Overlapping pair projectors on a strip of four triangles

Each site has d states, and Pᵢⱼ projects two sites on the pair state (i,j) = Σₖ|kk⟩/√d. Enclose the lowest eigenvalue E₀ of
  (a) H = −2P₁₂ − 2P₁₃ − 2P₂₃ − P₂₄ − 2P₃₄ − P₃₅ − 2P₄₅ − 2P₄₆ − 2P₅₆, with d = 4
  (b) H = −2P₁₂ − 3P₁₃ − 3P₂₃ − 3P₂₄ − 3P₃₄ − P₃₅ − 3P₄₅ − P₄₆ − 3P₅₆, with d = 3
  (c) H = −3P₁₂ − 4P₁₃ − 4P₂₃ − 4P₂₄ − P₃₄ − 4P₃₅ − 4P₄₅ − 4P₄₆ − 3P₅₆, with d = 4

Bounds, including intermediate ones, are rounded outwards (lower ones down, upper ones up). Percentages come from the rounded numbers as printed.

(a) Giving each term its own lowest eigenvalue, E₀ ≥ −16. Two projectors that share a site obey PP′P = P/d², so their ranges overlap by 1/d. Divide each bond's coupling into weights w for its two ends. Around one site, Σ wP is then at most the top eigenvalue of the Gram matrix with diagonal w and other entries √(ww′)/d. That matrix is diagonal plus rank one, so a number λ, no less than any w, is at least that eigenvalue if Σ w/(dλ − (d − 1)w) ≤ 1. Split −H into the left sides of
  P₁₂ + P₁₃ ≤ 1.25, as 1/2 + 1/2 = 1
  P₁₂ + P₂₃ + (1/2)P₂₄ ≤ 1.33, as 1/2.32 + 1/2.32 + 0.5/3.82 ≤ 0.9930
  P₁₃ + P₂₃ + P₃₄ + (1/2)P₃₅ ≤ 1.59, as 1/3.36 + 1/3.36 + 1/3.36 + 0.5/4.86 ≤ 0.9958
  (1/2)P₂₄ + P₃₄ + P₄₅ + P₄₆ ≤ 1.59, as 0.5/4.86 + 1/3.36 + 1/3.36 + 1/3.36 ≤ 0.9958
  (1/2)P₃₅ + P₄₅ + P₅₆ ≤ 1.33, as 0.5/3.82 + 1/2.32 + 1/2.32 ≤ 0.9930
  P₄₆ + P₅₆ ≤ 1.25, as 1/2 + 1/2 = 1
So E₀ ≥ −8.34.

For an upper bound, take 2a + b + c with a = (1,2)(3,4)(5,6), b = (1,2)(3,5)(4,6), c = (1,3)(2,4)(5,6). Two such products, drawn together, form loops, and overlap by d^(loops − pairs). Pᵢⱼ multiplies that by 1 if i and j are an odd number of steps apart on a loop, by 1/d if an even number, and by 1/d² if on different loops. So
  ⟨a|H|a⟩ = −(6 + 10/16) = −53/8
  ⟨a|b⟩ = 1/4, ⟨a|H|b⟩ = −(1/4)(9 + 2/4 + 5/16) = −157/64
  ⟨a|c⟩ = 1/4, ⟨a|H|c⟩ = −(1/4)(9 + 2/4 + 5/16) = −157/64
  ⟨b|H|b⟩ = −(5 + 11/16) = −91/16
  ⟨b|c⟩ = 1/16, ⟨b|H|c⟩ = −(1/16)(12 + 4/4) = −13/16
  ⟨c|H|c⟩ = −(5 + 11/16) = −91/16
and ⟨H⟩ = [4·(−53/8) + 4·(−157/64) + 4·(−157/64) − 91/16 + 2·(−13/16) − 91/16]/[4 + 4·(1/4) + 4·(1/4) + 1 + 2·(1/16) + 1] = −473/65 ≤ −7.2769.

Hence −8.34 ≤ E₀ ≤ −7.2769, a gap of 17% of the trial energy's depth below the spectrum's mean (at −1). Numerically (uncertified) E₀ ≈ −7.5873, so the lower bound has 71% of the slack.

(b) Term by term, E₀ ≥ −22. Split −H into the left sides of
  (1/2)P₁₂ + (1/2)P₁₃ ≤ 2/3, as 0.5/1 + 0.5/1 = 1
  (3/2)P₁₂ + P₂₃ + (3/2)P₂₄ ≤ 2.27, as 1.5/3.81 + 1/4.81 + 1.5/3.81 ≤ 0.9954
  (5/2)P₁₃ + 2P₂₃ + 2P₃₄ + (1/2)P₃₅ ≤ 3.76, as 2.5/6.28 + 2/7.28 + 2/7.28 + 0.5/10.28 ≤ 0.9962
  (3/2)P₂₄ + P₃₄ + P₄₅ + P₄₆ ≤ 2.3, as 1.5/3.9 + 1/4.9 + 1/4.9 + 1/4.9 ≤ 0.9969
  (1/2)P₃₅ + 2P₄₅ + 3P₅₆ ≤ 3.55, as 0.5/9.65 + 2/6.65 + 3/4.65 ≤ 0.9978
So E₀ ≥ −941/75 ≥ −12.5467.

For an upper bound, take 3a + 2b + c with a = (1,3)(2,4)(5,6), b = (1,2)(3,4)(5,6), c = (1,4)(2,3)(5,6). So
  ⟨a|H|a⟩ = −(9 + 13/9) = −94/9
  ⟨a|b⟩ = 1/3, ⟨a|H|b⟩ = −(1/3)(14 + 3/3 + 5/9) = −140/27
  ⟨a|c⟩ = 1/3, ⟨a|H|c⟩ = −(1/3)(12 + 5/3 + 5/9) = −128/27
  ⟨b|H|b⟩ = −(8 + 14/9) = −86/9
  ⟨b|c⟩ = 1/3, ⟨b|H|c⟩ = −(1/3)(11 + 6/3 + 5/9) = −122/27
  ⟨c|H|c⟩ = −(6 + 16/9) = −70/9
and ⟨H⟩ = [9·(−94/9) + 12·(−140/27) + 6·(−128/27) + 4·(−86/9) + 4·(−122/27) − 70/9]/[9 + 12·(1/3) + 6·(1/3) + 4 + 4·(1/3) + 1] = −1679/144 ≤ −11.6597.

Hence −12.5467 ≤ E₀ ≤ −11.6597, a gap of 9.6% of the trial energy's depth below the spectrum's mean (at −22/9). Numerically E₀ ≈ −12.0169, so the lower bound has 60% of the slack.

(c) Term by term, E₀ ≥ −31. Split −H into the left sides of
  P₁₂ + P₁₃ ≤ 1.25, as 1/2 + 1/2 = 1
  2P₁₂ + (3/2)P₂₃ + (3/2)P₂₄ ≤ 2.56, as 2/4.24 + 1.5/5.74 + 1.5/5.74 ≤ 0.9944
  3P₁₃ + (5/2)P₂₃ + (1/2)P₃₄ + (5/2)P₃₅ ≤ 4.11, as 3/7.44 + 2.5/8.94 + 0.5/14.94 + 2.5/8.94 ≤ 0.9960
  (5/2)P₂₄ + (1/2)P₃₄ + (5/2)P₄₅ + 3P₄₆ ≤ 4.11, as 2.5/8.94 + 0.5/14.94 + 2.5/8.94 + 3/7.44 ≤ 0.9960
  (3/2)P₃₅ + (3/2)P₄₅ + 2P₅₆ ≤ 2.56, as 1.5/5.74 + 1.5/5.74 + 2/4.24 ≤ 0.9944
  P₄₆ + P₅₆ ≤ 1.25, as 1/2 + 1/2 = 1
So E₀ ≥ −15.84.

For an upper bound, take 2a + 2b + c with a = (1,2)(3,5)(4,6), b = (1,3)(2,4)(5,6), c = (1,3)(2,5)(4,6). So
  ⟨a|H|a⟩ = −(11 + 20/16) = −49/4
  ⟨a|b⟩ = 1/16, ⟨a|H|b⟩ = −(1/16)(23 + 8/4) = −25/16
  ⟨a|c⟩ = 1/4, ⟨a|H|c⟩ = −(1/4)(15 + 4/4 + 12/16) = −67/16
  ⟨b|H|b⟩ = −(11 + 20/16) = −49/4
  ⟨b|c⟩ = 1/4, ⟨b|H|c⟩ = −(1/4)(15 + 4/4 + 12/16) = −67/16
  ⟨c|H|c⟩ = −(8 + 23/16) = −151/16
and ⟨H⟩ = [4·(−49/4) + 8·(−25/16) + 4·(−67/16) + 4·(−49/4) + 4·(−67/16) − 151/16]/[4 + 8·(1/16) + 4·(1/4) + 4 + 4·(1/4) + 1] = −2455/184 ≤ −13.3423.

Hence −15.84 ≤ E₀ ≤ −13.3423, a gap of 22% of the trial energy's depth below the spectrum's mean (at −31/16). Numerically E₀ ≈ −14.4235, so the lower bound has 57% of the slack.